Boundary terms in a cluster bound for the ionic Hubbard model on a two-dimensional net with triangles and two sites per cell at n = 3/4

Spin-½ electrons move on an infinite two-dimensional lattice with sites A and B in each cell. Each cell's bonds, with the far end's cell offset in brackets, are of two types:
  α: A–B, B–A(1,0), B–A(0,1), B–A(1,1)
  β: A–A(1,0)
Coordination numbers are 6 for A, and 4 for B.

  H = −Σ_bonds t T_ij + Σ_sites [U d_i + ε n_i],

with T_ij = Σ_σ (c†_iσ c_jσ + h.c.), n_i = n_i↑ + n_i↓ and d_i = n_i↑ n_i↓. Here t = 1 and U = 2; ε = 1 on A; ε = −1 on B. There are n = 3/4 electrons per site, or 3/2 per cell, and e is the ground-state energy per site.

Take the cluster A00 B00 A01 A10 B10 A11, with sites numbered 1 to 6 in that order. Sites are named by position, so B10 is site B of cell (1,0). Which equalities between the means of equivalent operators raise its lower bound on e most, once the weights of H's own terms are optimized?

Bounds are rounded outwards (lower ones down, upper ones up). Gaps and percentages come from the printed numbers.

Averaging a ground state over the lattice's symmetries keeps its energy and gives equivalent terms equal means. So if a cluster operator h has the same total coefficient, for each type of term, as one cell of H − μ Σ n_i, then 2e − 1.5μ = ⟨h⟩, which is at least the lowest level λ of h over all sectors of particle number and Sᶻ. Each bound has its own best μ, and a cluster's means refer to a mixture of the lowest states of h with the right density. The cluster has the bonds α 12 23 24 26 45 56, β 14 36. Equal weights give
  h = −(2/3)(T_12 + T_23 + T_24 + T_26 + T_45 + T_56) − 0.5(T_14 + T_36) + 0.5(d_1 + d_3 + d_4 + d_6) + (d_2 + d_5) + 0.25(n_1 + n_3 + n_4 + n_6) − 0.5(n_2 + n_5) − μ[0.25(n_1 + n_3 + n_4 + n_6) + 0.5(n_2 + n_5)],
and e ≥ −2.1981 at μ ≈ −0.34. The largest sector has 400 states. Some of the means that should agree are (uncertified)
  d_1 0.039, d_4 0.062;
  n_1 0.541, n_4 0.596;
  d_2 0.181, d_5 0.112;
  n_2 0.919, n_5 0.944;
  T_12 1.007, T_24 0.822, T_45 0.811.
The optimized weights, at μ = −0.49, round to
  h = −0.9(T_12 + T_23)/2 − 1.66(T_24 + T_26)/2 − 1.44(T_45 + T_56)/2 − (T_14 + T_36)/2 − 0.03(d_1 + d_3)/2 + 2.03(d_4 + d_6)/2 + 2.11 d_2 − 0.11 d_5 + 0.68(n_1 + n_3)/2 + 0.81(n_4 + n_6)/2 − 0.81 n_2 + 0.3 n_5.
With 0, 1, 2, … electrons the lowest levels are about 0.00, −1.95, −3.47, −3.535, −3.545, −3.546, −3.546, −2.72, −1.73, −0.65, 0.73, 3.20, 5.96. The proved minimum gives e ≥ [−3.5462 − 0.49 × 1.5]/2 = −2.1406. A separate certificate, not shown, has less rounded coefficients, and its own minimum over all particle numbers gives −2.1399.

Upper bounds come from trial states. Uncorrelated sites, filled at random so as to minimize just the on-site terms, have energy −0.25. A Hartree–Fock state (local spins up to 0.23, a net spin of 0.11 per site) gives e ≤ −1.6335. Separate strips holding 17/20 of the bonds, in matrix-product states of bond dimension 50, give e ≤ −1.4918. A gap is the distance from a lower bound to −1.6335, relative to the energy −0.25 + 1.6335 = 1.3835 gained over the uncorrelated sites.

If operators F and G are equivalent in the lattice, a multiple of F − G may be added to h, and the best one forces ⟨F⟩ = ⟨G⟩. Below, operators are averaged over the permutations generated by (1 3)(4 6). We write S_i for the spin at i, X_ij = Σ_σ (c†_iσ c_jσ + h.c.) n_i,−σ, Y_ij = Σ_σ (c†_iσ c_jσ + h.c.)(n_i,−σ − n_j,−σ)², S_ij = ½ c†_i σ c_j + h.c. (σ being the Pauli matrices) and R_kij = c†_k↑ c†_k↓ (c_i↓ c_j↑ + c_j↓ c_i↑) + h.c. For the five types of operator whose means disagree most, among simple ones on up to three orbitals, imposing just the most violated relation gives
  T_46 − T_13, with mean 0.606: e ≥ −2.0910;
  n_2 T_46 − n_2 T_13, with mean 0.543: e ≥ −2.0987;
  n_1 T_46 − n_4 T_13, with mean 0.363: e ≥ −2.0992;
  Y_46 − Y_13, with mean 0.198: e ≥ −2.1137;
  n_1 T_23 − n_4 T_26, with mean 0.158: e ≥ −2.1316.
Each step below makes such trials and keeps the best, reoptimizing all coefficients. An arrow is a translation, and ~ another symmetry.
step | F | G | their sites | ⟨F⟩, ⟨G⟩ before | both after | lower bound | its rise as a share of the starting gap
1 | T_46 | T_13 | A10 A11 → A00 A01 | 0.331, −0.275 | 0.215 | −2.0910 | 10%
2 | R_546 | R_213 | B10 A10 A11 → B00 A00 A01 | 0.190, 0.140 | 0.169 | −2.0877 | 0.7%
3 | S_4·S_5 | S_2·S_4 | A10 B10 ~ B00 A10 | −0.056, −0.091 | −0.096 | −2.0848 | 0.6%
4 | S_5·S_46 | S_2·S_13 | B10 A10 A11 → B00 A00 A01 | −0.134, −0.172 | −0.159 | −2.0833 | 0.3%
5 | n_1 T_24 | n_4 T_12 | A00 B00 A10 ~ A10 A00 B00 | 0.411, 0.386 | 0.397 | −2.0824 | 0.2%
6 | n_1 T_26 | n_4 T_23 | A00 B00 A11 ~ A10 B00 A01 | 0.627, 0.606 | 0.618 | −2.0815 | 0.2%
7 | X_24 | X_21 | B00 A10 ~ B00 A00 | 0.382, 0.369 | 0.376 | −2.0811 | 0.1%
8 | R_136 | R_436 | A00 A01 A11 ~ A10 A01 A11 | −0.060, −0.073 | −0.071 | −2.0808 | 0.1%
9 | R_412 | R_124 | A10 A00 B00 ~ A00 B00 A10 | 0.163, 0.148 | 0.159 | −2.0804 | 0.1%

Optimizing the weights of H's terms imposes 6 relations and gives −2.1399. Whole families, with P_ij = c†_i↑ c†_i↓ c_j↓ c_j↑ + h.c., add to that:
family | more relations | lower bound | share of that gap closed
+ n_k T_ij | 10 | −2.0895 | 10%
+ T_ij | 1 | −2.0910 | 10%
+ S_k·S_ij | 10 | −2.0965 | 8.6%
+ R_kij | 10 | −2.0982 | 8.2%
+ X_ij | 8 | −2.1001 | 7.9%
+ Y_ij | 3 | −2.1112 | 5.7%
+ d_k T_ij | 10 | −2.1136 | 5.2%
+ n_k S_i·S_j | 10 | −2.1242 | 3.1%
+ d_k S_i·S_j | 10 | −2.1327 | 1.4%
+ n_k n_i n_j | 3 | −2.1354 | 0.9%
+ S_i·S_j | 3 | −2.1364 | 0.7%
+ n_i n_j | 3 | −2.1387 | 0.2%
+ d_i d_j | 3 | −2.1391 | 0.2%
+ n_i d_j | 8 | −2.1392 | 0.1%
+ P_ij | 3 | −2.1393 | 0.1%
+ the families on up to two orbitals together | 32 | −2.0819 | 11%
+ the families on up to three orbitals together | 95 | −2.0781 | 12%
The first eight families' largest mismatches at the optimized weights are n_2 T_46 0.137 against n_2 T_13 −0.406; T_46 0.331 against T_13 −0.275; S_1·S_23 0.052 against S_4·S_26 −0.063; R_416 0.082 against R_134 −0.043; X_46 0.116 against X_13 −0.030; Y_46 0.150 against Y_13 −0.048; d_2 T_46 −0.025 against d_2 T_13 −0.098; n_4 S_5·S_6 −0.017 against n_1 S_2·S_3 −0.066.
The last row took 3 s from a warm start, and the nine chosen relations reach 96% of its gain over their starting point.

The gap 0.4446 of the best bound splits among the terms of H by the difference of their uncertified means:
term | coefficient per site | mean in the bound | in the best trial state | part of the gap
d_i on A | 1 | 0.062 | 0.064 | 0.002
n_i on A | 0.5 | 0.613 | 0.507 | −0.053
d_i on B | 1 | 0.154 | 0.195 | 0.041
n_i on B | −0.5 | 0.887 | 0.993 | −0.053
T_ij on α bonds | −2 | 0.900 | 0.685 | 0.430
T_ij on β bonds | −0.5 | 0.714 | 0.558 | 0.078

Result: −2.0781 ≤ e ≤ −1.6335, a gap of 32%. The lower bound comes from adding the families on up to three orbitals together, by a separate certificate that is not shown.